The second F° level of four bosons on a centre of charge 4, by projecting the repulsion

Four identical spinless bosons of unit mass and charge −1 move around a fixed charge Z = 4. In the continuum and in atomic units, H = Σᵢ(pᵢ²/2 − 4/rᵢ) + Σᵢ<ⱼ 1/rᵢⱼ. The sector F° has L = 3 and odd parity, with multiplets at E₁ ≤ E₂ ≤ …. Enclose E₂.

Bounds and ranges are rounded outwards (lower ends down, upper ends up), with levels without repulsion and the blocks' levels rounded down. The shares kept and each step's gap come from the printed numbers.

Without repulsion the orbitals lie at −8/n², and F° begins with 1s³4f at −24.5; 1s³5f at −24.32; 1s³6f at −24.223. So E₂ ≥ −24.32. As Z → ∞ the second level becomes 1s³5f. The hydrogenic Slater integrals of 1s³5f, in units of Z, are F⁰ = 5/8 for 1s²; F⁰ = 0.04000, G³ = 1.160×10⁻⁵ for 1s5f.

For a projector P on pair functions, Cauchy–Schwarz gives 1/r₁₂ ≥ P(P r₁₂ P)⁻¹P (Bazley). With a single function this replaces ⟨1/r₁₂⟩ by 1/⟨r₁₂⟩. At Z = 4 the six pairs of 1s³5f F° are:
pair | number | ⟨1/r₁₂⟩ | ⟨r₁₂⟩ | share kept
1s² S | 3 | F⁰ = 2.500 | 0.5469 | 73%
1s5f F° | 3 | F⁰ + G³/7 = 0.1600 | 7.885 | 79%
Summed over pairs, that keeps 5.87 of a repulsion of 7.98.

Let P cover all pairs from 1s, 4f–5f, so that a boson outside this set feels no repulsion. Lower all omitted orbitals of each l to the first of them, written for instance ≥6f (Fox). This comparison Hamiltonian splits into blocks. The inner block, with all four in the set, has 14 states, starting at −18.507 and −18.244. The others have infinitely degenerate levels. Here are the lowest few, one for each symmetry of the core, which is named by its largest component:
1s³ S + ≥6f: −18.515 − 8/36 ≥ −18.738
1s² S + ≥2p, ≥3d: −14.172 − 8/4 − 8/9 ≥ −17.061
1s²5f F° + ≥2s: −14.294 − 8/4 ≥ −16.294
The first undercuts −18.244, so E₂ ≥ −18.738.

Next we add hydrogenic shells or compact orbitals r^(l+j) exp(−8r), j = 0, 1, …, whose one-boson levels are also replaced by lower bounds. Compact (1,1) means one s and one p in all. At each step E₂ lies above the lesser of the two block columns, and below full CI in the same orbitals, all verified in interval arithmetic. Gaps are relative to 7.010, the best CI energy's rise above −24.32, and times leave out the integrals and the other moves.
step | added | states | inner block's second level | lowest other block | CI | gap | seconds | other moves tried, and their gaps
1 | 1s, 4f–5f | 14 | −18.244 | S + ≥6f at −18.738 | −16.109 | 38% | 0.06 | –
2 | compact (1,1) | 56 | −17.619 | S + ≥6f at −18.112 | −16.393 | 25% | 0.03 | 6f–7f: 31%
3 | compact (2,2,1) | 376 | −17.293 | S + ≥6f at −17.786 | −16.710 | 15% | 0.4 | 6f–7f: 18%
4 | 6f–7f | 1286 | −17.561 | S + ≥8f at −17.688 | −17.094 | 8.5% | 0.3 | compact (3,3,2,1): 12%
5 | compact (3,3,2,1) | 5036 | −17.435 | S + ≥8f at −17.561 | −17.224 | 4.8% | 1.0 | 8f–9f: 7.5%
6 | compact (5,4,3,2) | 14928 | −17.384 | S + ≥8f at −17.510 | −17.284 | 3.2% | 6.9 | 8f–9f: 3.8%
7 | 8f–9f | 26088 | −17.404 | S + ≥10f at −17.465 | −17.308 | 2.2% | 14 | –
8 | 10f–11f | 42144 | −17.405 | S + ≥12f at −17.441 | −17.310 | 1.9% | 9.4 | –
Step 4 moves the limiting block's ≥6f to ≥8f, worth 8(1/36 − 1/64) = 0.0972, and the bound, now set by S + ≥8f, gains 0.098. Step 7 moves the limiting block's ≥8f to ≥10f, worth 8(1/64 − 1/100) = 0.0450, and the bound, now set by S + ≥10f, gains 0.045. The block S + ≥12f still limits the last step. Further shells weren't added, within the limits set on the ladder. Thus −17.441 ≤ E₂ ≤ −17.310, from step 8.

These diagnostics are uncertified, and use unrounded values. The last CI state's repulsion of 6.06 comes mainly from the pair symmetries below. The fourth column is the share that the projection misses in each step's own CI state, or a dash if that has no such pairs. The last is how far the second inner level, whichever state that then is, falls if this symmetry's repulsion is dropped.
symmetry | pairs | repulsion | missed at steps 1–8 | fall
S | 2.99 | 5.92 | 27%, 6.7%, 2.8%, 2.8%, 1.8%, 1.4%, 1.4%, 1.4% | 6.62
F° | 2.99 | 0.120 | 15%, 15%, 15%, 1.2%, 1.2%, 1.2%, 0.20%, 0.056% | 0.299
P° | 0.01 | 0.0133 | –, 21%, 7.2%, 7.1%, 3.5%, 2.7%, 2.7%, 2.7% | 0.0156
In all 0.083 is missed, 99% of it in S pairs, against a last gap of 0.131 that includes a drop of 0.036 to the block S + ≥12f. Traces aside, the CI state (in brackets, the inner block's) has 2.993 (2.994) s, 0.006 (0.006) p and 1.000 (1.000) f bosons, and in unscreened orbitals it includes 31% (31%) 1s³9f, 30% (30%) 1s³8f, 10% (9.8%) 1s³10f and 8.2% (8.3%) 1s³5f.

The F° continuum starts at the lowest S level of three bosons, which a separate calculation puts in [−17.30, −17.29]. So E₂ is bound by 0.01 to 0.16. Step 8's other eigenvalues put E₁ in [−17.441, −17.321]. With the inner block's next level in place of its second, the best step gives only E₃ ≥ −17.441, which proves no gap above E₂.

Beyond first order, Δ = E₂ + (38/25)Z² − 1.99500Z lies in [−1.101, −0.970]. Projection and CI at other charges give:
Z = 6 (1s, 4f–10f + 14 compact): E₂ in [−43.888, −43.724], Δ in [−1.138, −0.974]
Z = 10 (1s, 4f–7f + 25 compact): E₂ in [−133.246, −133.028], Δ in [−1.196, −0.978]